The magnetization curve of a spin-(½, ½, ½, 1) Heisenberg strip with four sites, one square and one pentagon per cell

Each cell n ∈ ℤ has spins aₙ, bₙ, cₙ and dₙ of lengths ½, ½, ½ and 1 (ħ = 1), and

H = H₀ − h Sᶻ_total, with H₀ = Σₙ [aₙ·bₙ + aₙ·cₙ + bₙ·dₙ + bₙ·aₙ₊₁ + cₙ·bₙ₊₁ + dₙ·cₙ₊₁].

Bound M, the ground state's Sᶻ per cell, for h ≥ 0.

Bounds on energies, M and h are rounded outwards (lower ones down, upper ones up). Widths come from the printed bounds.

Let e(h) be the ground-state energy per cell. At h = 0.9, the translates of

K = 0.7 a₂·b₂ + 0.3 a₃·b₃ + a₂·c₂ + b₂·d₂ + b₂·a₃ + c₂·b₃ + d₁·c₂ − 0.6 aᶻ₂ − 0.3 aᶻ₃ − 1.1 bᶻ₂ + 0.2 bᶻ₃ − 0.9 cᶻ₂ − 0.6 dᶻ₁ − 0.3 dᶻ₂

add up to H. The lowest sectors of K begin at −3.054 for total Sᶻ = −½ (66 states), −3.293 for ½ (66), −3.485 for 3/2 (47) and −3.454 for 5/2 (23). So e(0.9) ≥ −3.485.

Below, L ≤ e comes in the same way from clusters of up to nine spins, with the best added operator that cancels between translates. These are separate certificates, which are not printed, and L(0.9) = −3.194 improves on the bound from K. A matrix-product state with ⟨H₀⟩ ≤ ε and magnetization m (both rounded safely) gives e ≤ U = ε − hm, rounded up. Reversing all spins shows that M ≥ 0 for h > 0. A ground state at h is a trial state at h′, so (h′ − h)M ≤ U(h) − L(h′), and the best h′ on each side gives the last column. A cluster certificate proves M = 2.5 for h > 3.533.

h | ε | m | U | L | proved M
0 | −2.6771 | 0 | −2.6771 | −2.764 | within ±0.57
0.3 | −2.6568 | 0.5 | −2.8068 | −2.863 | 0.14 to 0.65
0.6 | −2.6568 | 0.5 | −2.9568 | −3.015 | 0.32 to 0.80
0.9 | −2.6568 | 0.5 | −3.1068 | −3.194 | 0.40 to 1.07
1.2 | −2.2922 | 0.8333 | −3.2921 | −3.45 | 0.47 to 1.28
1.5 | −1.9639 | 1.0769 | −3.5792 | −3.748 | 0.64 to 1.44
1.8 | −1.6117 | 1.2896 | −3.9329 | −4.067 | 0.82 to 1.55
2.1 | −1.2166 | 1.5 | −4.3666 | −4.44 | 1.03 to 1.61
2.4 | −1.2166 | 1.5 | −4.8166 | −4.887 | 1.25 to 1.68
2.7 | −1.2166 | 1.5 | −5.2666 | −5.327 | 1.37 to 1.84
3 | −0.4523 | 1.7633 | −5.7422 | −5.822 | 1.44 to 2.08
3.3 | 0.2857 | 2 | −6.3143 | −6.366 | 1.64 to 2.29
3.6 | 2 | 2.5 | −7 | −7 | 2.5

The trial states stay at m ≈ 1/2 (1/5 of saturation) from h = 0.3 to 0.9, but with U − L up to 0.0872 there, M is held only loosely. The trial state at h = 0.3 has, averaged over n, ⟨aᶻₙ⟩ = 0.292, ⟨bᶻₙ⟩ = −0.167, ⟨cᶻₙ⟩ = −0.130, ⟨dᶻₙ⟩ = 0.505, ⟨aₙ·bₙ⟩ = −0.210, ⟨aₙ·cₙ⟩ = −0.360, ⟨bₙ·dₙ⟩ = −0.799, ⟨bₙ·aₙ₊₁⟩ = −0.351, ⟨cₙ·bₙ₊₁⟩ = −0.096 and ⟨dₙ·cₙ₊₁⟩ = −0.841.

The trial states stay at m ≈ 3/2 (3/5 of saturation) from h = 2.1 to 2.7, but with U − L up to 0.0734 there, M is held only loosely. The trial state at h = 2.1 has, averaged over n, ⟨aᶻₙ⟩ = 0.434, ⟨bᶻₙ⟩ = −0.146, ⟨cᶻₙ⟩ = 0.317, ⟨dᶻₙ⟩ = 0.896, ⟨aₙ·bₙ⟩ = −0.203, ⟨aₙ·cₙ⟩ = 0.077, ⟨bₙ·dₙ⟩ = −0.534, ⟨bₙ·aₙ₊₁⟩ = −0.242, ⟨cₙ·bₙ₊₁⟩ = −0.465 and ⟨dₙ·cₙ₊₁⟩ = 0.151.

At h = 0.6, the rows 0 and 0.9 give (−2.764 + 2.9568)/0.6 ≤ M ≤ (−2.9568 + 3.194)/0.3. That interval depends on the cluster (a run of sites in the order a₁, b₁, c₁, d₁, a₂, …) as follows.

best of up to three clusters of each length, by the sum of both L | L(0) | L(0.9) | M(0.6) | width, as a part of saturation | time
b₁…c₂ | −3.316 | −3.674 | 0 to 2.40 | 96% | 0.1 s
c₁…a₃ | −2.834 | −3.47 | 0.20 to 1.72 | 61% | 0.4 s
b₁…a₃ | −2.83 | −3.276 | 0.21 to 1.07 | 34% | 1 s
first table (up to 9 spins) | −2.764 | −3.194 | 0.32 to 0.80 | 19% | 5 s

The rounded table can't prove an exactly flat plateau, but it limits how wide one can be. A state of magnetization M has ⟨H₀⟩ ≥ L + hM for every row of the first table. To be a ground state it must lie at or below every trial energy, which is possible only between the fields listed here for chosen values of M.

M | ⟨H₀⟩ ≥ | lowest h | highest h
1/2 | −2.713 | 0 | (−2.2922 + 2.713)/(0.8333 − 0.5) ≤ 1.27
3/2 | −1.277 | (−1.277 + 1.9639)/(1.5 − 1.0769) ≥ 1.62 | (0.2857 + 1.277)/(2 − 1.5) ≤ 3.13